Casimir bounds for a Heisenberg magnet on a tree of eight sites

Site i has spin sᵢ and spin vector Sᵢ (ħ = 1). Enclose the lowest eigenvalue E₀ of
  (a) H = S₁·S₂ + S₂·S₃ + S₂·S₄ + 2S₄·S₅ + 2S₅·S₆ + 2S₆·S₇ + S₇·S₈, with all spins 1/2
  (b) H = S₁·S₂ + S₂·S₃ + S₂·S₄ + S₄·S₅ + S₅·S₆ + S₆·S₇ + S₇·S₈, with all spins 1
  (c) H = S₁·S₂ + S₂·S₃ + 2S₂·S₄ + S₄·S₅ + 2S₅·S₆ + 2S₆·S₇ + 2S₇·S₈, with all spins 3/2

Bounds are rounded outwards (lower ones down, upper ones up). Percentages come from the rounded numbers as printed.

(a) Giving each term its own lowest eigenvalue, E₀ ≥ −15/2. Larger blocks can do better, and the addition of angular momenta solves some of them.

If the spins of two groups of sites add up to p ≥ q, the scalar product of their spin vectors is at least −q(p + 1). Allowing stars (a site with some of its neighbours), write H as the sum of the left sides in
  S₆·S₇ ≥ −(1/2)·(3/2) = −3/4
  S₂·(S₁ + S₃ + S₄) ≥ −(1/2)·(5/2) = −5/4
  2S₅·(S₄ + S₆) ≥ −2·(1/2)·2 = −2
  S₇·(S₆ + S₈) ≥ −(1/2)·2 = −1
The shared terms add up: 1 + 1 = 2 for S₆·S₇. So E₀ ≥ −5.

For an upper bound, take 2a + 3b − 2c − d, where a = (1,2)(3,4)(5,6)(7,8), b = (1,2)(3,8)(4,5)(6,7), c = (1,8)(2,3)(4,5)(6,7), d = (1,2)(3,7)(4,6)(5,8) are products of singlets (↑↓ − ↓↑)/√2. Between two of them, Sᵢ·Sⱼ is −3/4 or 3/4 times the overlap if their bonds link i to j in an odd or even number of steps, and otherwise 0. So
  ⟨a|H|a⟩ = (3/4)(−1 − 2 − 1) = −3
  ⟨a|b⟩ = 1/4, ⟨a|H|b⟩ = (3/16)(−1 − 2 − 2 − 2 − 1) = −3/2
  ⟨a|c⟩ = −1/8, ⟨a|H|c⟩ = (−3/32)(−1 − 1 + 1 − 2 − 2 − 2 − 1) = 3/4
  ⟨a|d⟩ = 1/4, ⟨a|H|d⟩ = (3/16)(−1 + 2 − 2 − 2 − 1) = −3/4
  ⟨b|H|b⟩ = (3/4)(−1 − 2 − 2) = −15/4
  ⟨b|c⟩ = −1/2, ⟨b|H|c⟩ = (−3/8)(−1 − 1 − 2 − 2) = 9/4
  ⟨b|d⟩ = 1/4, ⟨b|H|d⟩ = (3/16)(−1 − 2 + 2 − 2 + 1) = −3/8
  ⟨c|H|c⟩ = (3/4)(−1 − 2 − 2) = −15/4
  ⟨c|d⟩ = −1/8, ⟨c|H|d⟩ = (−3/32)(−1 − 1 + 1 − 2 + 2 − 2 + 1) = 3/16
  ⟨d|H|d⟩ = (3/4)(−1) = −3/4
and ⟨H⟩ = [4·(−3) + 12·(−3/2) − 8·(3/4) − 4·(−3/4) + 9·(−15/4) − 12·(9/4) − 6·(−3/8) + 4·(−15/4) + 4·(3/16) − 3/4]/[4 + 12·(1/4) − 8·(−1/8) − 4·(1/4) + 9 − 12·(−1/2) − 6·(1/4) + 4 + 4·(−1/8) + 1] = −4.26.

Hence −5 ≤ E₀ ≤ −4.26, a gap of 17% of the trial energy's depth below the spectrum's mean (at 0). Numerically (uncertified) E₀ ≈ −4.4924, so the lower bound has 69% of the slack.

(b) Term by term, E₀ ≥ −14.

Allowing stars, write H as the sum of the left sides in
  S₂·(S₁ + S₃ + S₄) ≥ −1·4 = −4
  S₅·(S₄ + S₆) ≥ −1·3 = −3
  S₇·(S₆ + S₈) ≥ −3
So E₀ ≥ −10.

For an upper bound, take the state with
  S₁ + S₃ + S₄ (spin 3) and S₂ + S₅ (spin 2) coupled to spin 1 up, with scalar product −8 and ⟨S₁ᶻ⟩ = ⟨S₃ᶻ⟩ = ⟨S₄ᶻ⟩ = 2/3, ⟨S₂ᶻ⟩ = ⟨S₅ᶻ⟩ = −1/2
  S₆ + S₈ (spin 2) and S₇ coupled to spin 1 up, with scalar product −3 and ⟨S₆ᶻ⟩ = ⟨S₈ᶻ⟩ = 3/4, ⟨S₇ᶻ⟩ = −1/2
In a group of sites at its largest spin p, Sᵢ acts as sᵢ/p times the group's spin, and an inner bond gives sᵢsⱼ. The moments follow from a rule: if spins p and q are coupled to total spin S with Sᶻ = S, the first has the mean z component [S(S+1) + p(p+1) − q(q+1)]/(2S + 2). A bond between separate factors of the state gives ⟨Sᵢᶻ⟩⟨Sⱼᶻ⟩. This gives ⟨H⟩ = −4/3 − 4/3 − 4/3 − 4/3 + (−1/2)·(3/4) − 3/2 − 3/2 = −209/24 ≤ −8.7083.

Hence −10 ≤ E₀ ≤ −8.7083, a gap of 15% of the trial energy's depth below the spectrum's mean (at 0). Numerically E₀ ≈ −9.6434, so the upper bound has 72% of the slack.

(c) Term by term, E₀ ≥ −165/4.

Allowing stars, write H as the sum of the left sides in
  S₂·S₄ ≥ −(3/2)·(5/2) = −15/4
  S₅·S₆ ≥ −15/4
  S₂·(S₁ + S₃ + S₄) ≥ −(3/2)·(11/2) = −33/4
  S₅·(S₄ + S₆) ≥ −(3/2)·4 = −6
  2S₇·(S₆ + S₈) ≥ −2·(3/2)·4 = −12
Here 1 + 1 = 2 for S₂·S₄, S₅·S₆. So E₀ ≥ −135/4 = −33.75.

For an upper bound, take the state with
  S₁ + S₃ + S₄ (spin 9/2) and S₂ coupled to spin 3 up, with scalar product −33/4 and ⟨S₁ᶻ⟩ = ⟨S₃ᶻ⟩ = ⟨S₄ᶻ⟩ = 11/8, ⟨S₂ᶻ⟩ = −9/8
  S₆ + S₈ (spin 3) and S₅ + S₇ (spin 3) coupled to spin 0, with scalar product −12
This gives ⟨H⟩ = −11/4 − 11/4 + 2·(−11/4) + 2·(−3) + 2·(−3) + 2·(−3) = −29.

Hence −33.75 ≤ E₀ ≤ −29, a gap of 16% of the trial energy's depth below the spectrum's mean (at 0).